Six strictly correlated electrons in a row of four model atoms

On a continuous line, the density ρ is a sum of normalized peaks, with weights 2.1 for exp(−3|x|), 1 for exp(−3|x − 3|), 1.9 for exp(−2|x − 6|) and 1 for exp(−3|x − 11|). Pairs at distance d repel with w = exp(−d/2). V is the least mean repulsion of any plan, a joint distribution of the six positions with density ρ.

Bounds on the repulsion are rounded outwards (lower ones down, upper ones up). Gaps come from the printed numbers.

Let N(x) be the mean number to the left of x. For falling, convex w, Seidl's plan is optimal (Colombo, De Pascale and Di Marino): draw t uniformly from (0, 1), and put the electrons where N(x) = t, t + 1, t + 2, t + 3, t + 4 and t + 5. It keeps the count in every interval as steady as whole numbers allow. Here the electrons' territories meet at x = −0.02, 0.78, 3.52, 5.97 and 9.13.

To bound its energy, cut t into K equal slices. Since w is convex, a pair's mean repulsion in a slice is at least w at its mean distance (Jensen), and at most the chord of w there, drawn across all distances that the positions' ranges allow (w at the least, if they are unbounded). For K = 5, with the chords from unrounded positions:
t | ranges of the positions | mean positions | repulsion ≥ | ≤
0 to 0.2 | −∞ to −0.55, −0.02 to 0.05, 0.78 to 2.46, 3.52 to 4.88, 5.97 to 6.09, 9.13 to 10.69 | −0.89, 0.02, 1.62, 4.14, 6.03, 10.37 | 2.62 | 3.25
0.2 to 0.4 | −0.55 to −0.32, 0.05 to 0.14, 2.46 to 2.83, 4.88 to 5.42, 6.09 to 6.23, 10.69 to 10.93 | −0.42, 0.09, 2.68, 5.20, 6.15, 10.82 | 2.74 | 2.78
0.4 to 0.6 | −0.32 to −0.19, 0.14 to 0.25, 2.83 to 3.00, 5.42 to 5.68, 6.23 to 6.43, 10.93 to 11.07 | −0.25, 0.19, 2.92, 5.56, 6.32, 11.00 | 2.79 | 2.81
0.6 to 0.8 | −0.19 to −0.09, 0.25 to 0.42, 3.00 to 3.17, 5.68 to 5.85, 6.43 to 6.78, 11.07 to 11.31 | −0.136, 0.325, 3.076, 5.768, 6.586, 11.177 | 2.73 | 2.75
0.8 to 1 | −0.09 to −0.02, 0.42 to 0.78, 3.17 to 3.52, 5.85 to 5.97, 6.78 to 9.13, 11.31 to ∞ | −0.05, 0.57, 3.31, 5.91, 7.27, 11.64 | 2.46 | 2.81

Averaging over the slices, with the last upper bound standing for V in gap/V:
K | V ≥ | V ≤ | gap/V | time
1 | 2.63 | 5.35 | 101% | 0.02 s
2 | 2.64 | 3.41 | 29% | 0.02 s
5 | 2.668 | 2.880 | 7.9% | 0.05 s
20 | 2.6835 | 2.7083 | 0.92% | 0.2 s
100 | 2.68507 | 2.68767 | 0.097% | 0.9 s
500 | 2.68523 | 2.68555 | 0.012% | 5 s

The dual certificate is the Kantorovich potential u, whose slope at x is the leftward force from the other electrons when one is at x. With u(−∞) = 0, uncertified and from unrounded positions:
x | ρ | N(x) | the others | u′ | u
−1 | 0.16 | 0.052 | 0.0, 1.0, 3.7, 6.0, 10.2 | 0.55 | 1.15
0 | 3.2 | 1.050 | −1.0, 1.0, 3.7, 6.0, 10.2 | 0.11 | 1.69
1 | 0.16 | 2.049 | −1.0, 0.0, 3.7, 6.0, 10.2 | −0.31 | 1.48
2 | 0.083 | 2.123 | −0.7, 0.0, 4.3, 6.0, 10.5 | −0.08 | 1.28
3 | 1.5 | 2.602 | −0.2, 0.2, 5.7, 6.4, 11.1 | 0.001 | 1.26
4 | 0.11 | 3.092 | −0.8, 0.0, 1.5, 6.0, 10.4 | −0.05 | 1.22
5 | 0.26 | 3.227 | −0.5, 0.1, 2.5, 6.1, 10.7 | 0.10 | 1.23
6 | 1.9 | 4.050 | −1.0, 0.0, 1.0, 3.7, 10.2 | −0.18 | 1.37
7 | 0.26 | 4.871 | −0.1, 0.5, 3.3, 5.9, 11.5 | −0.34 | 0.98
8 | 0.035 | 4.983 | 0.0, 0.7, 3.5, 6.0, 12.1 | −0.19 | 0.72
9 | 0.0084 | 4.999 | 0.0, 0.8, 3.5, 6.0, 13.0 | −0.09 | 0.58
10 | 0.075 | 5.025 | −1.3, 0.0, 0.9, 3.6, 6.0 | −0.10 | 0.47
11 | 1.5 | 5.500 | −0.2, 0.2, 2.9, 5.6, 6.3 | −0.09 | 0.38
12 | 0.075 | 5.975 | 0.0, 0.7, 3.4, 6.0, 7.8 | −0.10 | 0.28

Moving the peaks, with their shapes fixed (K = 200):
centres | V ≥ | V ≤
0, 1.5, 3, 5.5 | 5.0281 | 5.0295
0, 2.25, 4.5, 8.25 | 3.5228 | 3.5239
0, 4.5, 9, 16.5 | 1.9065 | 1.9078
0, 6, 12, 22 | 1.6085 | 1.6100